Order of two Bloch levels at M in a simple cubic lattice with space group Pm3̄n

A particle in the infinite continuum has H = −∇² + V, with

V = C₁ − 2 C₂
C₁ = cos 2x cos y − cos 2x cos z + cyclic
C₂ = cos 2x cos y cos z + cyclic

Lengths are in units of a/2π and energies of (2πħ/a)²/2m, for a cube of side a. Reciprocal vectors G = (h, j, l) have integer entries, and |G|² = h² + j² + l².

At Bloch vector k = (1/2, 1/2, 0), sector A is even under (x, y, z) → (−x, y, z) and (x, y, −z), and odd under (y + π, x + π, z + π). Sector B is even under (−y + π, −x + π, z + π) and (y + π, −x + π, −z + π), and odd under (−x, y, z). Bound their lowest levels, E_A and E_B, and Δ = E_B − E_A. “+ cyclic” adds the two images, under x → y → z → x, of all the terms before it in its sum.

Bounds are rounded outwards (lower ones down, upper ones up), and each term in a sum's upper bound is rounded up. Percentages, and bounds on Δ for this V, come from the printed numbers.

Term by term V ≥ −(1×6 + 2×3) = −12, and subdividing the cell proves V ≥ v = −6.01.

Sector A has symmetrized waves of kinetic energy 0.5, 2.5, 3.5, …, of which eleven are needed.

function | kinetic energy t | mean square
f₁ = cos(x/2) sin(y/2) | 0.5 | 1/4
f₂ = cos(3x/2) sin(y/2) − cos(x/2) sin(3y/2) | 2.5 | 1/2
f₃ = cos(3x/2) sin(y/2) cos z + cos(x/2) sin(3y/2) cos z | 3.5 | 1/4
f₄ = cos(3x/2) sin(3y/2) | 4.5 | 1/4
f₅ = cos(x/2) sin(y/2) cos 2z | 4.5 | 1/8
f₆ = cos(5x/2) sin(y/2) + cos(x/2) sin(5y/2) | 6.5 | 1/2
f₇ = cos(3x/2) sin(y/2) cos 2z − cos(x/2) sin(3y/2) cos 2z | 6.5 | 1/4
f₈ = cos(5x/2) sin(y/2) cos z − cos(x/2) sin(5y/2) cos z | 7.5 | 1/4
f₉ = cos(5x/2) sin(3y/2) − cos(3x/2) sin(5y/2) | 8.5 | 1/2
f₁₀ = cos(3x/2) sin(3y/2) cos 2z | 8.5 | 1/8
f₁₁ = cos(5x/2) sin(3y/2) cos z + cos(3x/2) sin(5y/2) cos z | 9.5 | 1/4

C₁f₁ = −(1/4) f₂ − (1/2) f₃ + (1/2) f₄ + f₅ − (1/4) f₆ + (1/2) f₇ − (1/2) f₈ + (1/4) f₉
C₂f₁ = −(1/4) f₃ − (1/4) f₅ − (1/4) f₇ − (1/4) f₈ + (1/4) f₁₀ + (1/4) f₁₁
Vf₁ = −0.25 f₂ + 0.5 f₄ + 1.5 f₅ − 0.25 f₆ + f₇ + 0.25 f₉ − 0.5 f₁₀ − 0.5 f₁₁

So f₁ has energy θ = 0.5, and squared couplings (after normalization) w₂ = 0.25²×2 = 0.125, w₄ = 0.5² = 0.25, w₅ = 1.5²/2 = 1.125, w₆ = 0.25²×2 = 0.125, w₇ = 1² = 1, w₉ = 0.25²×2 = 0.125, w₁₀ = 0.5²/2 = 0.125 and w₁₁ = 0.5² = 0.25. Orthogonal to f₁, H ≥ t + v ≥ 2.5 − 6.01 = −3.51. By the Schur complement, any E below −3.51 with Σ w/(t + v − E) ≤ θ − E is a lower bound. At E = −3.56 the sum is 0.125/0.05 + 1.375/2.05 + 1.125/4.05 + 0.25/6.05 + 0.25/7.05 ≤ 2.500 + 0.671 + 0.278 + 0.042 + 0.036 = 3.527, and θ − E = 4.06, so E_A ≥ −3.56. Temple's inequality gives nothing from f₁, since −3.51, the bound on the sector's second level, doesn't exceed θ. V averages 0 in f₅, so f₁ + u f₅ has energy (0.5 + 1.5 u + 2.25 u²)/(1 + 0.5 u²), and u = −0.35 gives E_A ≤ 0.24.

Sector B starts at t = 0.5, 2.5, 3.5, …, of which eleven are needed.

function | t | mean square
g₁ = sin(x/2) cos(y/2) | 0.5 | 1/4
g₂ = sin(3x/2) cos(y/2) − sin(x/2) cos(3y/2) | 2.5 | 1/2
g₃ = sin(3x/2) cos(y/2) cos z + sin(x/2) cos(3y/2) cos z | 3.5 | 1/4
g₄ = sin(3x/2) cos(3y/2) | 4.5 | 1/4
g₅ = sin(x/2) cos(y/2) cos 2z | 4.5 | 1/8
g₆ = sin(5x/2) cos(y/2) + sin(x/2) cos(5y/2) | 6.5 | 1/2
g₇ = sin(3x/2) cos(y/2) cos 2z − sin(x/2) cos(3y/2) cos 2z | 6.5 | 1/4
g₈ = sin(5x/2) cos(y/2) cos z − sin(x/2) cos(5y/2) cos z | 7.5 | 1/4
g₉ = sin(5x/2) cos(3y/2) − sin(3x/2) cos(5y/2) | 8.5 | 1/2
g₁₀ = sin(3x/2) cos(3y/2) cos 2z | 8.5 | 1/8
g₁₁ = sin(5x/2) cos(3y/2) cos z + sin(3x/2) cos(5y/2) cos z | 9.5 | 1/4

C₁g₁ = −(1/4) g₂ + (1/2) g₃ − (1/2) g₄ − g₅ + (1/4) g₆ + (1/2) g₇ − (1/2) g₈ + (1/4) g₉
C₂g₁ = −(1/4) g₃ − (1/4) g₅ + (1/4) g₇ + (1/4) g₈ + (1/4) g₁₀ + (1/4) g₁₁
Vg₁ = −0.25 g₂ + g₃ − 0.5 g₄ − 0.5 g₅ + 0.25 g₆ − g₈ + 0.25 g₉ − 0.5 g₁₀ − 0.5 g₁₁

Here θ = 0.5, and w₂ = 0.25²×2 = 0.125, w₃ = 1² = 1, w₄ = 0.5² = 0.25, w₅ = 0.5²/2 = 0.125, w₆ = 0.25²×2 = 0.125, w₈ = 1² = 1, w₉ = 0.25²×2 = 0.125, w₁₀ = 0.5²/2 = 0.125 and w₁₁ = 0.5² = 0.25. E must stay below 2.5 − 6.01 = −3.51. At E = −3.56 the sum is 0.125/0.05 + 1/1.05 + 0.375/2.05 + 0.125/4.05 + 1/5.05 + 0.25/6.05 + 0.25/7.05 ≤ 2.500 + 0.953 + 0.183 + 0.031 + 0.199 + 0.042 + 0.036 = 3.944, and θ − E = 4.06, so E_B ≥ −3.56. Temple fails, as −3.51 ≤ θ. V averages −1 in g₃, so g₁ + u g₃ has energy (0.5 + 2 u + 2.5 u²)/(1 + u²), and u = −0.41 gives E_B ≤ 0.09.

So far −3.8 ≤ Δ ≤ 3.65, which leaves the order open. Now let P project on a sector's n functions of least kinetic energy, listed above or not. Ritz's upper bound ignores the rest. Schur's lower bound keeps the couplings to them, but lowers V to −6.01 among them. Aronszajn's lowers W = V + 6.01 ≥ 0 to WP(PWP)⁻¹PW, and also bounds the second level, which Temple's inequality needs.

sector | n | Ritz (upper) | Schur | Aronszajn | Temple | (upper − best lower)/splitting | time
A | 1 | 0.50 | −3.56 | −3.53 | no bound | 3.1×10⁴% | 5 ms
A | 3 | 0.43 | −2.46 | −2.03 | no bound | 1.9×10⁴% | 4 ms
A | 7 | −0.33 | −0.68 | −0.63 | −1.38 | 2301% | 5 ms
A | 16 | −0.464 | −0.507 | −0.503 | −0.703 | 299% | 6 ms
A | 37 | −0.4928 | −0.4946 | −0.4945 | −0.5091 | 13% | 8 ms
A | 84 | −0.4941831 | −0.4941925 | −0.4941923 | −0.4943643 | 0.071% | 20 ms
A | 185 | −0.49419135 | −0.49419137 | −0.49419137 | −0.49419158 | 0.00015% | 71 ms
B | 1 | 0.50 | −3.56 | −3.53 | no bound | 3.1×10⁴% | 4 ms
B | 3 | 0.05 | −2.08 | −1.80 | no bound | 1.4×10⁴% | 4 ms
B | 7 | −0.15 | −0.99 | −0.84 | −1.54 | 5293% | 5 ms
B | 16 | −0.475 | −0.522 | −0.518 | −0.650 | 330% | 5 ms
B | 37 | −0.5056 | −0.5077 | −0.5076 | −0.5206 | 15% | 8 ms
B | 84 | −0.507214 | −0.507230 | −0.507230 | −0.507425 | 0.12% | 19 ms
B | 185 | −0.50722810 | −0.50722811 | −0.50722812 | −0.50722829 | 7.7×10⁻⁵% | 66 ms

Hence −0.01303676 ≤ Δ ≤ −0.01303673, and B is lower. Among all the levels at this k (uncertified), E_A is band 2 and E_B is band 1.

First-order perturbation theory gives Δ = 0, missing the splitting. Second order gives 0.5 − 0.125/2 − 1.375/4 − 1.125/6 − 0.25/8 − 0.25/9 ≈ −0.1528 for A, which is provably too high, by about 2619% of |Δ|. For B it gives 0.5 − 0.125/2 − 1/3 − 0.375/4 − 0.125/6 − 1/7 − 0.25/8 − 0.25/9 ≈ −0.2123, which is provably too high, by about 2262% of |Δ|.

With λV in place of V, the two unrounded second-order sums predict Δ ≈ −0.05952 λ².

λ | predicted | certified Δ
−1 | −0.0595 | [−0.0477, −0.0476]
0.25 | −0.00372 | [−0.00341, −0.00340]
0.5 | −0.0149 | [−0.0107, −0.0106]
1 | −0.0595 | [−0.0131, −0.0130]
2 | −0.238 | [−0.000363, −0.000362]
4 | −0.952 | [0.000303, 0.000304]

By continuity the two levels cross between λ = 2 and 4.